Ising model on the checkerboard lattice, with J₁, J₂, J₂′, J₃, J₄ and J₆

The infinite checkerboard lattice consists of the integer points (x, y) with x + y odd, with metric R² = x² + y². Only symmetries that also keep the grid of points with x and y both even count. Each site has a spin σ = ±1, and H = Σ J σᵢσⱼ, counting each pair once, with couplings labelled by symmetry class.

class | R² | example | pairs per site
1 | 2 | (1,0) to (0,1) | 2
2 | 4 | (−1,0) to (1,0) | 1
2′ | 4 | (0,1) to (2,1) | 1
3 | 8 | (−1,0) to (1,2) | 2
4 | 10 | (3,0) to (0,1) | 4
6 | 18 | (3,0) to (0,3) | 2

Bound the ground-state energy per site, E₀, for (J₁, J₂, J₂′, J₃, J₄, J₆) = (−3, 1, 2, 1, 1, −1), (−4, 1, 2, −1, 1, −1), (−8, 2, −3, −1, 2, 1) and (10, 2, 8, 7, 10, −10).

With spatial averages C = ⟨σᵢσⱼ⟩, the energy per site is E = 2J₁C₁ + J₂C₂ + J₂′C₂′ + 2J₃C₃ + 4J₄C₄ + 2J₆C₆. An inequality that holds in every state of a small cluster can be averaged over all the cluster's symmetry images. That makes it a linear constraint on these moments in any configuration, periodic or not. Below, a, b, c, … are the values on a cluster's sites, in order, and brackets give the classes of their pairs. Each step adds a constraint that the last optimum violates, and minimizes E again. The steps were picked from a wider search, with the final certificate known.

For (−3, 1, 2, 1, 1, −1), E = −6C₁ + C₂ + 2C₂′ + 2C₃ + 4C₄ − 2C₆. Term by term, E ≥ −17 at the moments (C₁, C₂, C₂′, C₃, C₄, C₆) = (1, −1, −1, −1, −1, 1).
On the right triangle a (1,0), b (0,1), c (2,1) [ab, ac in class 1; bc in 2′], ⟨(b+c−a)²⟩ = 3 − 4C₁ + 2C₂′ ≥ 1, as the sum is odd, so L₁ = 1 − 2C₁ + C₂′ ≥ 0. It was −2 at the last optimum; now linear programming gives E ≥ −13 at (1, −1, 1, −1, −1, 1).
On the straight row a (0,−1), b (1,0), c (3,2) [ab in 1; bc in 3; ac in 6], (b+c−a)² ≥ 1 gives L₂ = 1 − C₁ + C₃ − C₆ ≥ 0. It was −2; now E ≥ −9 at (1, −1, 1, −1, −1, −1).
On (0,−1), (3,0), (0,1) [ac in 2; ab, bc in 4], (a+b+c)² ≥ 1 gives L₃ = 1 + C₂ + 2C₄ ≥ 0. It was −2; now E ≥ −7 at (1, 1, 1, −1, −1, −1).
On (1,0), (−2,1), (0,1) [ac in 1; bc in 2′; ab in 4], (a+b−c)² ≥ 1 gives L₄ = 1 − C₁ − C₂′ + C₄ ≥ 0. It was −2, but (1/3, 1, −1/3, −1, −1, −1/3) still reaches −7.
On (1,0), (−2,1), (1,2) [ac in 2′; ab, bc in 4], (a+b+c)² ≥ 1 gives L₅ = 1 + C₂′ + 2C₄ ≥ 0. It was −4/3; now E ≥ −6 at (1/2, 0, 0, −1, −1/2, −1/2).
The certificate is E + 6 = (7/4)L₁ + 2L₂ + L₃ + (1/2)L₄ + (3/4)L₅, in which no term is negative. From above, a search of periodic cells suggests σ = −1 only where x − y ≡ 1, 3 mod 8 (8-site cell). Per cell 4 of 16, 4 of 8, 4 of 8, 8 of 16, 24 of 32 and 4 of 16 pairs are antiparallel, and the moments are (1/2, 0, 0, 0, −1/2, 1/2), so E₀ = −6.
Relative to the ordering energy (a uniformly random configuration’s energy minus this one’s), 6, the gap went 183%, 117%, 50%, 17%, 17%, 0, and dropping one constraint reopens it to 50% (L₁), 50% (L₂), 17% (L₃), 17% (L₄) or 17% (L₅). The simpler choice of σ = −1 only where x − y ≡ 0 mod 3 (6-site cell) has moments (1/3, −1/3, −1/3, 1/3, −1/3, 1), so the certificate's nonzero term is L₄ = 2/3, and it lies (1/2)·(2/3) = 1/3 above the lower bound.

For (−4, 1, 2, −1, 1, −1), E = −8C₁ + C₂ + 2C₂′ − 2C₃ + 4C₄ − 2C₆. With L₁ to L₅, E ≥ −10 at (1/2, 0, 0, 1, −1/2, 1).
On (−2,−1), (1,0), (0,1) [bc in 1; ac in 3; ab in 4], (a+b−c)² ≥ 1 gives L₆ = 1 − C₁ − C₃ + C₄ ≥ 0. It was −1; now E ≥ −8 at (1/2, −1, 0, 1/2, 0, 1).
On (1,0), (3,0), (0,3) [ab in 2; ac in 4; bc in 6], (a+b−c)² ≥ 1 gives L₇ = 1 + C₂ − C₄ − C₆ ≥ 0. It was −1; now E ≥ −23/3 at (1/3, −1/3, −1/3, 1/3, −1/3, 1).
The certificate is E + 23/3 = 2L₁ + L₂ + (2/3)L₃ + 3L₆ + (1/3)L₇ + (2/3)(1 − C₆). Take σ = −1 only where x − y ≡ 0 mod 3 (6-site cell). Per cell 4 of 12, 4 of 6, 4 of 6, 4 of 12, 16 of 24 and 0 of 12 pairs are antiparallel, which matches the optimum, so E₀ = −23/3.
Relative to the ordering energy, 23/3, the gap went 30%, 4.3%, 0, and dropping one constraint reopens it to 43% (L₁), 5.8% (L₂), 4.3% (L₃), 30% (L₆) or 4.3% (L₇). For general couplings the multipliers are J₂′ on L₁, J₃ − J₁ − J₂′ on L₂, (J₁ + J₂ + J₂′ + J₃ + 4J₄)/3 on L₃, −J₁ − J₂′ − J₃ on L₆, (2J₂ − J₁ − J₂′ − J₃ − 4J₄)/3 on L₇ and (4J₁ − 2J₂ + 4J₂′ − 2J₃ + 4J₄ − 6J₆)/3 on (1 − C₆). Varying J₂′ alone, the proof holds for 3/2 ≤ J₂′ ≤ 3.

For (−8, 2, −3, −1, 2, 1), E = −16C₁ + 2C₂ − 3C₂′ − 2C₃ + 8C₄ + 2C₆. With L₁ to L₇, E ≥ −17 at (1, −1, 1, 1, 1, −1).
On the sites of L₂, (a−b+c)² ≥ 1 gives L₈ = 1 − C₁ − C₃ + C₆ ≥ 0. It was −2; now E ≥ −43/3 at (2/3, −1, 1/3, 1/3, 0, 0).
On (−1,0), (1,0), (0,1) [ac, bc in 1; ab in 2], (a+b−c)² ≥ 1 gives L₉ = 1 − 2C₁ + C₂ ≥ 0. It was −4/3; now E ≥ −13 at (1/2, 0, 0, 0, −1/2, −1/2).
On a (0,−1), b (1,0), c (3,0), d (0,1), e (3,2) [ab, bd in 1; ad, bc in 2; ce in 2′; be in 3; ac, cd, de in 4; ae in 6], ⟨(a−b+c+d+e)²⟩ = 5 − 4C₁ + 2C₂′ − 2C₃ + 6C₄ + 2C₆ ≥ 1, so L₁₀ = 2 − 2C₁ + C₂′ − C₃ + 3C₄ + C₆ ≥ 0. It was −1; now E ≥ −61/5 at (3/5, 1/5, 1/5, 1/5, −1/5, −1/5).
On a (0,−1), b (−1,0), c (1,0), d (3,0), e (0,1), f (2,1), g (−1,2), k (3,2) [ab, ac, be, ce, cf, df, eg, fk in 1; ae, bc, cd in 2; bg, dk, ef in 2′; af, cg, ck in 3; ad, ag, bf, de, ek, fg in 4; bd, gk in a further class 5, with R² = 16; ak in 6; bk, dg in a further class 7, with R² = 20], ⟨(2a−b−c+d+e−f+g+k)²⟩ = 11 − 12C₁ + 4C₂ − 2C₂′ − 8C₃ + 12C₄ + 4C₆ ≥ 1, so L₁₁ = 5 − 6C₁ + 2C₂ − C₂′ − 4C₃ + 6C₄ + 2C₆ ≥ 0. It was −4/5, but (3/5, 1/5, 1/5, −1/5, −1/5, −3/5) still reaches −61/5.
On (0,−1), (1,0), (2,1) [ab, bc in 1; ac in 3], (a−b+c)² ≥ 1 gives L₁₂ = 1 − 2C₁ + C₃ ≥ 0. It was −2/5; now E ≥ −35/3 at (2/3, 1/3, 1/3, 1/3, 0, 0).
The certificate is E + 35/3 = (5/3)L₁ + 4L₄ + (2/3)L₈ + (2/3)L₉ + (2/3)L₁₁ + (4/3)L₁₂. Take σ = −1 only where x − y ≡ 1, 3, 5 mod 12 (12-site cell). Per cell 4 of 24, 4 of 12, 4 of 12, 8 of 24, 24 of 48 and 12 of 24 pairs are antiparallel, which matches the optimum, so E₀ = −35/3.
Relative to the ordering energy, 35/3, the gap went 46%, 23%, 11%, 4.6%, 4.6%, 0, and dropping one constraint reopens it to 11% (L₄), 11% (L₈), 4.6% (L₉), 4.6% (L₁₁) or 4.6% (L₁₂). Dropping just L₁ costs nothing. As C₃ = 1/3 − (5/6)L₁ − L₄ − (1/3)L₈ − (1/3)L₉ + (1/6)L₁₁ + (4/3)L₁₂, any configuration within ε of E₀ has 1/3 − (1/2)ε ≤ C₃ ≤ 1/3 + ε.

For (10, 2, 8, 7, 10, −10), E = 20C₁ + 2C₂ + 8C₂′ + 14C₃ + 40C₄ − 20C₆. With L₁ to L₁₂, E ≥ −84 at (−1, 1, 1, −1, −1, 1).
On (0,−1), (3,0), (1,2) [bc in 3; ab, ac in 4], (a+b+c)² ≥ 1 gives L₁₃ = 1 + C₃ + 2C₄ ≥ 0. It was −2; now E ≥ −62 at (−1, 0, −1, −1, 0, 1).
On the sites of L₁₂, (a+b+c)² ≥ 1 gives L₁₄ = 1 + 2C₁ + C₃ ≥ 0. It was −2; now E ≥ −56 at (−1, 1, 1, 1, −1, 1).
On (−2,−1), (1,0), (1,2) [bc in 2′; ab in 4; ac in 6], (a+b−c)² ≥ 1 gives L₁₅ = 1 − C₂′ + C₄ − C₆ ≥ 0. It was −2; now E ≥ −48 at (−1/3, −1/3, −1/3, −1/3, −1/3, 1).
On a (−1,−2), b (1,−2), c (3,−2), d (0,−1), e (2,−1), f (−1,0), g (1,0), k (3,0), l (0,1), m (2,1), o (−1,2), p (1,2), r (3,2), add these lines, whose means follow the arrows:
  4(bd + be + df + dg + eg + ek + fl + gl + gm + km + lp + mp) → 48C₁
  4(dl + em + fg + gk) → 16C₂
  4(bg + de + gp + lm) → 16C₂′
  4(bf + bk + dm + el + fp + kp) → 24C₃
  4(bl + bm + dk + dp + ef + ep + fm + kl) + ae + al + cd + cm + do + er + lr + mo → 40C₄
  −2(am + cl + dr + eo) → −8C₆
  4fk − 2(ac + or) → 0, in class 5
  4bp − 2(ao + cr) → 0, in a further class 5′, with R² = 16
Over 2¹³ states the least sum is −24, so L₁₆ = 3 + 6C₁ + 2C₂ + 2C₂′ + 3C₃ + 5C₄ − C₆ ≥ 0. It was −4; now E ≥ −1088/27 at (−5/27, 1, −1/3, −5/27, −1/3, 1).
On the sites of L₇, (a−b+c)² ≥ 1 gives L₁₇ = 1 − C₂ + C₄ − C₆ ≥ 0. It was −4/3; now E ≥ −296/9 at (1/9, −1/3, −1/3, 1/9, −1/3, 1).
The certificate is E + 296/9 = (8/3)L₂ + (16/3)L₅ + (44/9)L₁₅ + (34/9)L₁₆ + (50/9)L₁₇ + (28/9)(1 − C₆). Take σ = +1 only at (2,−1), (4,−1), (1,0), (0,1), (−1,2), (1,2), (4,3), (3,4), with periods (6,0), (0,6) (18-site 3×3 cell). Per cell 16 of 36, 12 of 18, 12 of 18, 16 of 36, 48 of 72 and 0 of 36 pairs are antiparallel, which matches the optimum, so E₀ = −296/9.
Relative to the ordering energy, 296/9, the gap went 155%, 89%, 70%, 46%, 23%, 0, and dropping one constraint reopens it to 5.4% (L₂), 0.42% (L₅), 46% (L₁₆) or 23% (L₁₇). Dropping just L₁₅ costs nothing. For general couplings the multipliers are (4J₃ − 2J₁)/3 on L₂, (J₂ + J₂′ + 4J₄ − 2J₁ − 2J₃)/3 on L₅, (3J₂ + 12J₄ − 2J₁ − 6J₂′ − 2J₃)/9 on L₁₅, (2J₁ + 2J₃)/9 on L₁₆, (4J₁ − 9J₂ + 4J₃)/9 on L₁₇ and (2J₁ + 6J₂ + 6J₂′ − 16J₃ − 12J₄ − 18J₆)/9 on (1 − C₆). Varying J₄ alone, the proof holds for 19/3 ≤ J₄ ≤ 37/3.

The searches whose results were kept took 1 s.